A lower bound worked in full for SbS at 3.2 Å, (3e, 4o)

The bond is stretched from 2.23 to 3.2 Å. H is the Coulomb Hamiltonian of 3 electrons in the 4 natural orbitals of a ²B₁ CASSCF/def2-SVP (core potential on Sb) solution, with 18 inner orbitals (9 a₁, 1 a₂, 4 b₁, 4 b₂) kept full.

Orbitals (C2v labels; main atomic weights; outer means beyond the valence shells):
1 (a₁): σ; Sb 5p 56%, S 3p 42%
2 (b₁): Sb 5pπ
3 (a₁): σ*; S 3p 56%, Sb 5p 40%
4 (b₂): outer Sb dπ

With E_pq = Σ_σ a†_pσ a_qσ, and leaving out the constant energy of the nuclei and inner orbitals, H = Σ h_pq E_pq + ½ Σ (pq|rs)(E_pq E_rs − δ_qr E_ps). The integrals below, rounded to whole millihartrees (mEh), define this finite model, whose lower bounds say nothing about the continuum. Those not related to them by permutation symmetry are zero.
h₁₁ = −852, h₂₂ = −842, h₃₃ = −716, h₄₄ = −297, h₁₃ = −66
(11|11) = 298, (22|22) = 347, (33|33) = 316, (44|44) = 308, (11|22) = 245, (11|33) = 300, (11|44) = 281, (22|33) = 236, (22|44) = 268, (33|44) = 278
(12|12) = 12, (13|13) = 112, (14|14) = 36, (23|23) = 11, (24|24) = 7, (34|34) = 26
(11|13) = −15, (12|23) = 10, (13|22) = 73, (13|33) = −39, (13|44) = 22, (14|34) = 13

Enclose its lowest doublet energy E by a trial state and a certificate short enough to check.

Energy bounds are rounded outwards (lower ones down, upper ones up), and floors on eigenvalues and the certificate's constant are rounded down. Gaps come from the printed energies.

The determinant Φ with occupations |2100⟩ has E₀ = 2h₁₁ + h₂₂ + (11|11) + 2(11|22) − (12|12) = −1770. These orthogonal functions have its spin:
E₃₁²Φ/2, with coupling to Φ (13|13) = 112, lies −2h₁₁ + 2h₃₃ − (11|11) + (33|33) − 2(11|22) + 2(22|33) + (12|12) − (23|23) = 273 above it
E₃₂E₂₁Φ, with squared norm 2 and coupling to Φ h₁₃ + (11|13) + (12|23) + (13|22) = 2
On Φ and these, H − E₀ has the lower triangle [0; 112, 273; 2, −52, 180]. The coefficients 1, −0.37, −0.08 give E ≤ −1770 − 47.7527/1.1497 ≤ −1811.53. Full CI, which is numerically exact, gives E ≤ −1813.507, so the correlation energy E₀ − E is 43.507 mEh.

On 3 electrons, H is a sum over pairs of K = (h + h′)/2 + v, where h and h′ act on the pair's two electrons and v is their repulsion. A doublet has on average 1.5 singlet and 1.5 triplet pairs. Each costs at least K's lowest eigenvalue for its spin (the D condition). The normalized pair 11 has 2×(−852)/2 + 298 = −554.0, and 12 has (−852 − 842)/2 + 245 ± 12. Here are K's blocks, as rounded lower triangles, each with a floor on its eigenvalues that was proved by exact elimination.
Singlet 11, 13, 22, 33, 44: [−554.0; −67.9, −372.0; 12.0, 14.1, −495.0; 112.0, −101.8, 11.0, −400.0; 36.0, 18.4, 7.0, 26.0, 11.0] ≥ −615.0
Singlet 12, 23: [−590.0; 50.0, −532.0] ≥ −618.9
Singlet 14, 34: [−257.5; 2.0, −202.5] ≥ −257.6
Singlet 24: −294.5
Triplet 12, 23: [−614.0; −30.0, −554.0] ≥ −626.5
Triplet 13: −596.0
Triplet 14, 34: [−329.5; −24.0, −254.5] ≥ −336.6
Triplet 24: −308.5
So E ≥ −1.5×618.9 − 1.5×626.5 = −1868.1, a gap of 125% of the correlation energy.

Holes give the Q condition. The full shell has the Fock elements F₁₁ = −852 + 298 + 2×245 − 12 + 2×300 − 112 + 2×281 − 36 = 938, F₂₂ = −842 + 347 + 2×245 − 12 + 2×236 − 11 + 2×268 − 7 = 973, F₃₃ = −716 + 316 + 2×300 − 112 + 2×236 − 11 + 2×278 − 26 = 1079, F₄₄ = −297 + 308 + 2×281 − 36 + 2×268 − 7 + 2×278 − 26 = 1596 and F₁₃ = 47, and the energy tr(h + F) = 1879. Its 5 holes have −F for h and the same repulsion, and form 4 singlet and 6 triplet pairs.
Singlet 11, 13, 22, 33, 44: [−171.0; −37.8, −92.3; 12.0, 14.1, −139.5; 112.0, −71.8, 11.0, −223.5; 36.0, 18.4, 7.0, 26.0, −490.0] ≥ −496.6
Singlet 12, 23: [−220.8; 71.3, −266.0] ≥ −318.2
Singlet 14, 34: [−316.5; 23.3, −364.8] ≥ −374.3
Singlet 24: at least −367.3
Triplet 12, 23: [−244.8; −51.3, −288.0] ≥ −322.1
Triplet 13: at least −316.3
Triplet 14, 34: [−388.5; −2.8, −416.8] ≥ −417.1
Triplet 24: at least −381.3
So E ≥ 1879 − 4×496.6 − 6×417.1 = −2610.0, a gap of 1831%.

Subtracting squares first does better. Let γ_pq = ⟨E_pq⟩ and Γ_pq,rs = Σ_στ ⟨a†_pσ a†_qτ a_sτ a_rσ⟩ = Γ_qp,sr = Γ_rs,pq in a real state, so that ⟨H⟩ = Σ h_pq γ_pq + ½ Σ (pr|qs) Γ_pq,rs. ‖B‖² is ⟨B†B⟩ summed over any spin components, P†_pq = a†_p↑a†_q↓ + a†_q↑a†_p↓ (one term if p = q), and σ_pq = a†_p σ a_q with Pauli's matrices.
s₁ = ‖E₂₂ + 0.89E₁₃ + 0.34E₃₁ − 0.99‖² = 0.9801 + 0.1156γ₁₁ − 0.98γ₂₂ + 0.7921γ₃₃ − 2.4354γ₁₃ + 0.9077Γ₁₃,₃₁ + Γ₂₂,₂₂ + 0.6052Γ₁₁,₃₃ + 2.46Γ₁₂,₃₂
s₂ = ‖σ₁₃ − 0.35σ₃₁ − 0.14σ₂₂‖² = 0.3675γ₁₁ + 0.0588γ₂₂ + 3γ₃₃ − 2.245Γ₁₃,₁₃ − 1.1225Γ₁₃,₃₁ − 0.0588Γ₂₂,₂₂ + 2.1Γ₁₁,₃₃ + 0.364Γ₁₂,₂₃ + 0.182Γ₁₂,₃₂
s₃ = ‖P†₁₂ + 0.37P†₂₃‖² = 2.2738 − γ₁₁ − 1.1369γ₂₂ − 0.1369γ₃₃ − 0.74γ₁₃ + Γ₁₂,₁₂ + Γ₁₂,₂₁ + 0.1369Γ₂₃,₂₃ + 0.1369Γ₂₃,₃₂ + 0.74Γ₁₂,₂₃ + 0.74Γ₁₂,₃₂
s₄ = ‖P†₂₂ + 0.64P†₁₁ + 0.24P†₃₃‖² = 1.4672 − 0.4096γ₁₁ − γ₂₂ − 0.0576γ₃₃ + 0.2048Γ₁₁,₁₁ + 0.5Γ₂₂,₂₂ + 0.0288Γ₃₃,₃₃ + 0.64Γ₁₁,₂₂ + 0.1536Γ₁₁,₃₃ + 0.24Γ₂₂,₃₃

In ⟨H⟩ − 54.5s₁ − 27.5s₂ − 7.3s₃ − 12.3s₄, these coefficients change:
constant: −0.9801×54.5 − 2.2738×7.3 − 1.4672×12.3 ≥ −88.07
γ₁₁: −852 − 0.1156×54.5 − 0.3675×27.5 + 7.3 + 0.4096×12.3 ≈ −856.07
γ₂₂: −842 + 0.98×54.5 − 0.0588×27.5 + 1.1369×7.3 + 12.3 ≈ −769.61
γ₃₃: −716 − 0.7921×54.5 − 3×27.5 + 0.1369×7.3 + 0.0576×12.3 ≈ −839.96
γ₁₃: −132 + 2.4354×54.5 + 0.74×7.3 ≈ 6.13
Γ₁₁,₁₁: 149 − 0.2048×12.3 ≈ 146.48
Γ₁₂,₁₂: 245 − 7.3 = 237.7
Γ₁₂,₂₁: 12 − 7.3 = 4.7
Γ₁₃,₁₃: 300 + 2.245×27.5 ≈ 361.74
Γ₁₃,₃₁: 112 − 0.9077×54.5 + 1.1225×27.5 ≈ 93.4
Γ₂₂,₂₂: 173.5 − 54.5 + 0.0588×27.5 − 0.5×12.3 ≈ 114.47
Γ₂₃,₂₃: 236 − 0.1369×7.3 ≈ 235
Γ₂₃,₃₂: 11 − 0.1369×7.3 ≈ 10
Γ₃₃,₃₃: 158 − 0.0288×12.3 ≈ 157.65
Γ₁₁,₂₂: 12 − 0.64×12.3 ≈ 4.13
Γ₁₁,₃₃: 112 − 0.6052×54.5 − 2.1×27.5 − 0.1536×12.3 ≈ 19.38
Γ₁₂,₂₃: 20 − 0.364×27.5 − 0.74×7.3 ≈ 4.59
Γ₁₂,₃₂: 146 − 2.46×54.5 − 0.182×27.5 − 0.74×7.3 ≈ 1.52
Γ₂₂,₃₃: 11 − 0.24×12.3 ≈ 8.05
Sharing each, unrounded, among its equal moments gives new integrals, and a new K.
Singlet 11, 13, 22, 33, 44: [−563.11; −19.05, −392.88; 4.13, 14.14, −540.67; 19.38, −52.99, 8.05, −524.67; 36.00, 18.38, 7.00, 26.00, 11.00] ≥ −572.17
Singlet 12, 23: [−570.44; 4.59, −559.78] ≥ −572.15
Singlet 14, 34: [−259.53; 36.53, −264.48] ≥ −298.63
Singlet 24: at least −258.31
Triplet 12, 23: [−579.84; 0.00, −579.78] ≥ −579.84
Triplet 13: at least −579.68
Triplet 14, 34: [−331.53; 10.53, −316.48] ≥ −336.96
Triplet 24: at least −272.31
So E ≥ −88.07 − 1.5×572.17 − 1.5×579.84 ≥ −1816.09, a gap of 5.9%, and with the short trial state −1816.09 ≤ E ≤ −1811.53.

What each square buys, with the weights optimized afresh each time:
square | E ≥ with those up to it | E ≥ with all but it
s₁ | −1841.2 | −1863.7
s₂ | −1820.6 | −1830.5
s₃ | −1818.8 | −1819.9
s₄ | −1816.1 | −1818.8

A semidefinite program over all squares of aa, a†a† and a†a (DQG) certifies −1815.312 (a gap of 4.1%, in 0.02 s). Adding T1 and T2′, the sums of two squares of cubic operators whose three-electron terms cancel, gives −1813.508 (exact but for rounding).